A waveguide of width 4 with three bulges

x | 0 | 2 | 4 | 10 | 11 | 15 | 17 | 20 | 22 | 25
ceiling | 4 | 6 | 5 | 7 | 7 | 4 | 5 | 4 | 2 | 4
floor | 0 | 0 | 0 | 0 | 0 | 0 | 0 | 0 | 0 | 0

Two hard walls run straight between these heights, and level beyond them. Bound the eigenvalues λₙ of −∇² below the continuum.

Bounds are rounded outwards (lower ones down, upper ones up), and all levels with the potential V are rounded down. Gaps and percentages come from the printed numbers.

The continuum's edge is π²/16 = 0.6168503. A cross-section of width w costs at least V = π²/w², so the lowest level of −f″ + Vf is a lower bound. Trial states f(x) times the local transverse ground state instead see W = V + (π²(a² + ab + b²)/3 + (a − b)²/4)/w², where a and b are the floor's and ceiling's slopes. So every level of −f″ + Wf is an upper bound (Born–Huang).

x | w | a, b | Ww²
0 to 2 | 4 to 6 | 0, 1 | 4π²/3 + 1/4 = 13.41
2 to 4 | 6 to 5 | 0, −1/2 | 13π²/12 + 1/16 = 10.75
4 to 10 | 5 to 7 | 0, 1/3 | 28π²/27 + 1/36 = 10.26
10 to 11 | 7 | 0, 0 | π² = 9.870
11 to 15 | 7 to 4 | 0, −3/4 | 19π²/16 + 9/64 = 11.86
15 to 17 | 4 to 5 | 0, 1/2 | 13π²/12 + 1/16 = 10.75
17 to 20 | 5 to 4 | 0, −1/3 | 28π²/27 + 1/36 = 10.26
20 to 22 | 4 to 2 | 0, −1 | 4π²/3 + 1/4 = 13.41
22 to 25 | 2 to 4 | 0, 2/3 | 31π²/27 + 1/9 = 11.44

At the energy edge − κ², the solution that decays on the left starts with f′/f = κ. By Sturm, a level lies lower exactly if f has a node or ends with f′/f < −κ. In unit steps, integrate with each step's least V at κ = 0.59, and with its largest W at κ = 0.52. The integration carries unrounded values.

to x | w there | least V | f′/f | largest W | f′/f
1 | 5 | 0.395 | 0.454 | 0.838 | 0.652
2 | 6 | 0.274 | 0.316 | 0.536 | 0.515
3 | 11/2 | 0.274 | 0.244 | 0.356 | 0.346
4 | 5 | 0.326 | 0.243 | 0.430 | 0.320
5 | 16/3 | 0.347 | 0.258 | 0.411 | 0.291
6 | 17/3 | 0.307 | 0.236 | 0.361 | 0.237
7 | 6 | 0.274 | 0.195 | 0.320 | 0.169
8 | 19/3 | 0.246 | 0.144 | 0.285 | 0.091
9 | 20/3 | 0.222 | 0.084 | 0.256 | −0.002
10 | 7 | 0.201 | 0.014 | 0.231 | −0.123
11 | 7 | 0.201 | −0.054 | 0.201 | −0.316
12 | 25/4 | 0.201 | −0.130 | 0.304 | −0.529
13 | 11/2 | 0.253 | −0.168 | 0.392 | −1.011
14 | 19/4 | 0.326 | −0.134 | 0.526 | −18.4
15 | 4 | 0.437 | 0.030 | 0.741 | node
16 | 9/2 | 0.487 | 0.228 | 0.672 | –
17 | 5 | 0.395 | 0.286 | 0.531 | –
18 | 14/3 | 0.395 | 0.319 | 0.471 | –
19 | 13/3 | 0.453 | 0.379 | 0.547 | –
20 | 4 | 0.526 | 0.456 | 0.641 | –
21 | 3 | 0.617 | 0.545 | 1.490 | –
22 | 2 | 1.097 | 0.839 | 3.352 | –
23 | 8/3 | 1.388 | 1.029 | 2.861 | –
24 | 10/3 | 0.888 | 0.832 | 1.609 | –
25 | 4 | 0.617 | 0.655 | 1.030 | –

The first ends above −0.59 with no node, so no level is below 0.2687. The second has a node, so λ₁ ≤ 0.3465. These and finer steps give these levels, where with V only the first is a bound:

step | levels with V | with W
1 | 0.2805, 0.3992, 0.5050, 0.6035 | 0.3372, 0.5124
1/4 | 0.2929, 0.4232, 0.5351 | 0.3217, 0.4825, 0.60792
1/32 | 0.2968, 0.4306, 0.5446 | 0.3175, 0.4743, 0.5973

Cutting off a lead 1.5 widths down with a Robin wall of coefficient κ leaves a tail that costs at least its threshold minus κ². So λₙ is at least the smaller of that and the cut region's n-th level, which finite elements bound by Lehmann–Goerisch. The same functions, with tails that decay at the rate κ, give upper bounds. Binding is the edge minus the upper bound.

n | κ | lower | upper | binding/edge | gap/binding
1 | 0.5525 | 0.311474 | 0.311475 | 49.5% | 0.00033%
2 | 0.4016 | 0.455515 | 0.455518 | 26.2% | 0.0019%
3 | 0.2098 | 0.572771 | 0.572780 | 7.14% | 0.020%

Neumann cuts at x = 0 and 25 leave level 4 at or above 0.6599, so exactly three levels lie below the edge. Of the binding energies of the first three, in steps of 1/32, V gives 105%, 115% and 164%, and W gives 98%, 88% and 44%.